A donor and its image at an impenetrable interface

Let r₁ and r₂ be the distances from z = −1 and z = 1 on the axis. An electron is kept to z > 0, with ψ = 0 on the boundary and H = −½∇² − 0.25/r₁ − 1/r₂ (its own image is neglected), in effective atomic units. Enclose E, the lowest level with L_z = 2, in the 3D continuum.

Bounds are rounded outwards (lower ones down, upper ones up), as are the least and greatest ratios before they are added. Gaps come from the printed numbers.

Removing the wall and merging the charges gives E ≥ −25/288. Dropping the image and moving the wall up to the nucleus instead gives E ≤ −1/32.

With ξ, η = (r₁ ± r₂)/2 and ψ = (x + iy)² f(ξ)g(η), 2r₁r₂(H − ε)ψ/ψ = α(ξ) + β(η), where
  αf = (1 − ξ²)f″ − 6ξf′ − (2εξ² + 2.5ξ)f,
  βg = (η² − 1)g″ + 6ηg′ + (2εη² − 1.5η)g.
For positive f and g that vanish at the wall, min α + min β ≥ 0 proves E ≥ ε, and max α + max β ≤ 0 proves E ≤ ε, since (H − ε)ψ/ψ then has one sign (Barta). Write ε = −p²/2. Put t = (ξ − 1)/(ξ + 1) in f and η = 1 − t in g, with derivatives in t from now on. The form f = e^(−pξ)(ξ + 1)^σ u(t), with σ = 1.25/p − 3, keeps α bounded. When a quotient's numerator and denominator are expanded in t^j(1 − t)^(n − j), it is a weighted mean of the ratios of their coefficients.

At p = 0.324:
  6561αu = −(6561t − 13122t² + 6561t³)u″ − (19683 − 10366.056t − 17820t²)u′ − (19847.668464 + 16089.25t)u,
  u = 2 + t,
  α = (−59378.336928 − 41660.112464t + 1730.75t²)/[6561(2 + t)],
  with ratios −59378.336928/13122 ≈ −4.525, −160416.78632/32805 ≈ −4.890, −99307.699392/19683 ≈ −5.045.
  βg = −(2t − t²)g″ − (6 − 6t)g′ − (1.604976 − 1.709952t + 0.104976t²)g, and a finite β needs g″(1) = 0,
  g = (1 − t)(27 − 3t + t³) = 27 − 30t + 3t² + t³ − t⁴,
  β = (136.665648 + 2.983632t − 43.964208t² + 34.709952t³ + 1.709952t⁴ − 0.104976t⁵)/(27 − 3t + t³),
  with ratios 136.665648/27 ≈ 5.062, 686.311872/132 ≈ 5.199, 1334.6268/258 ≈ 5.173, 1287.3756/253 ≈ 5.088, 634.5/125 ≈ 5.076, 132/25 ≈ 5.280.
Since −5.05 + 5.06 > 0, E ≥ −0.05249.

At p = 0.32:
  αu = −(t − 2t² + t³)u″ − (3 − 1.4675t − 2.8125t²)u′ − (3.19635 + 2.6337890625t)u,
  u = 4 + 3t,
  α = (−21.7854 − 15.72170625t + 0.5361328125t²)/(4 + 3t),
  with ratios −21.7854/4 ≈ −5.446, −59.29250625/11 ≈ −5.390, −36.9709734375/7 ≈ −5.282.
  βg = −(2t − t²)g″ − (6 − 6t)g′ − (1.6024 − 1.7048t + 0.1024t²)g,
  g = (1 − t)(24 − 3t + t³) = 24 − 27t + 3t² + t³ − t⁴,
  β = (123.5424 − 2.2776t − 43.572t² + 34.7048t³ + 1.7048t⁴ − 0.1024t⁵)/(24 − 3t + t³),
  with ratios 123.5424/24 ≈ 5.148, 615.4344/117 ≈ 5.260, 1182.7416/228 ≈ 5.187, 1125.7472/223 ≈ 5.048, 549/110 ≈ 4.991, 114/22 ≈ 5.182.
Since −5.28 + 5.27 < 0, E ≤ −0.05120.

Polynomials fitted to flatten α and β do better, and are checked exactly. Numerical solutions guide the fits and each ε. The ranges are taken at ε ≈ E, and gaps are relative to the free level's binding 1/18 for charge 1.
degree | range of α | range of β | lower | upper | relative gap | seconds
2 | 0.0010 | 1.6 | −0.0555 | −0.0484 | 0.13 | 0.1
3 | 3.4e-6 | 0.38 | −0.0521 | −0.0505 | 0.029 | 0.1
4 | 1.0e-7 | 0.11 | −0.05208 | −0.05163 | 0.0081 | 0.1
6 | 8.2e-10 | 0.0062 | −0.051886 | −0.051860 | 4.7e-4 | 0.2
8 | 1.5e-11 | 3.1e-4 | −0.0518741 | −0.0518728 | 2.3e-5 | 0.2
11 | 1.2e-13 | 2.9e-6 | −0.051873454 | −0.051873442 | 2.2e-7 | 0.2
α and β approach the separation constants −5.140 and 5.140 (uncertified).

Varying the nucleus's z:
nucleus's z | lower | upper
0.7 | −0.050923 | −0.050922
0.9 | −0.051554 | −0.051553
1 | −0.051874 | −0.051873
1.4 | −0.053183 | −0.053182